Bazley's bounds for two particles on a 3-sphere, with inverse-quartic repulsion

Two spin-½ fermions on the surface of a 3-sphere in ℝ⁴ have H = −½(∇₁² + ∇₂²) + V, with V = 20/r⁴ along the chord r, for unit radius. E is the lowest level of symmetry ³Pᵉ, whose states are functions of r times x₁y₂ − x₂y₁.

Bounds are rounded outwards (lower ones down, upper ones up); a tiny safety margin can shift even round values. Gaps come from the printed numbers.

Write the state as f(r) times the free state with orbital momenta 1 and 1. On f, H = 3 + K + V, and means ⟨…⟩ have the weight r⁴(4 − r²)^(3/2) on [0, 2]. Here Krᵏ = ¼k(k + 8) rᵏ − k(k + 3) rᵏ⁻², so Kr² = −10 + 5r². ⟨Krᵏ⟩ = 0 gives ⟨r⁻⁴⟩ = 1, ⟨r⁻²⟩ = 2/3, ⟨r²⟩ = 2, ⟨r⁴⟩ = 14/3, ⟨r⁶⟩ = 12 and ⟨r⁸⟩ = 33.

K has eigenfunctions f₀ = 1 and f₁ = 1 − (1/2)r², at 0 and 5, and ⟨f₁²⟩ = ⟨1 − r² + (1/4)r⁴⟩ = 1 − 2 + 7/6 = 1/6. If P projects on the first n, Schwarz's inequality gives Bazley's V ≥ P(PV⁻¹P)⁻¹P. K plus this smaller operator is an n × n matrix with all other levels untouched, so its levels are lower bounds. V⁻¹ = r⁴/20 needs
⟨f₀|r⁴|f₀⟩ = ⟨r⁴⟩ = 14/3
⟨f₀|r⁴|f₁⟩ = ⟨r⁴ − (1/2)r⁶⟩ = 14/3 − 6 = −4/3
⟨f₁|r⁴|f₁⟩ = ⟨r⁴ − r⁶ + (1/4)r⁸⟩ = 14/3 − 12 + 33/4 = 11/12.
Normalized, V⁻¹ ≈ [[0.2333, −0.1633], [−0.1633, 0.2750]], which is inverted before rounding.
n = 1 gives the level 20/(14/3) ≈ 4.286 < 5, so E − 3 ≥ 4.285.
For n = 2, inverting and adding K gives [[7.3333, 4.3546], [4.3546, 11.2222]], with lowest eigenvalue 9.27775 − √(1.94445² + 4.3546²) ≈ 4.509 < 12, so E − 3 ≥ 4.508.

From above, ⟨1/r⁴ − (1/2)/r²⟩ = 1 − 1/3 = 2/3 and ⟨1/r⁴ − 1/r² + 1/4⟩ = 1 − 2/3 + 1/4 = 7/12 give the Ritz matrix [[20.000, 32.660], [32.660, 75.000]], with lowest eigenvalue 47.5 − √(27.5² + 32.660²) ≈ 4.804. Here are the bounds on E − 3, with gaps relative to V's shift of this level, about 4.55.
n | lower | upper | gap
1 | 4.285 | 20.001 | 345%
2 | 4.508 | 4.805 | 6.5%
4 | 4.5421 | 4.5489 | 0.15%
8 | 4.545649 | 4.545722 | 0.0016%
16 | 4.545665358 | 4.545665433 | 1.6×10⁻⁶%
32 | 4.54566537577 | 4.54566537578 | 2.2×10⁻¹⁰%
Altogether 7.54566537577 ≤ E ≤ 7.54566537578.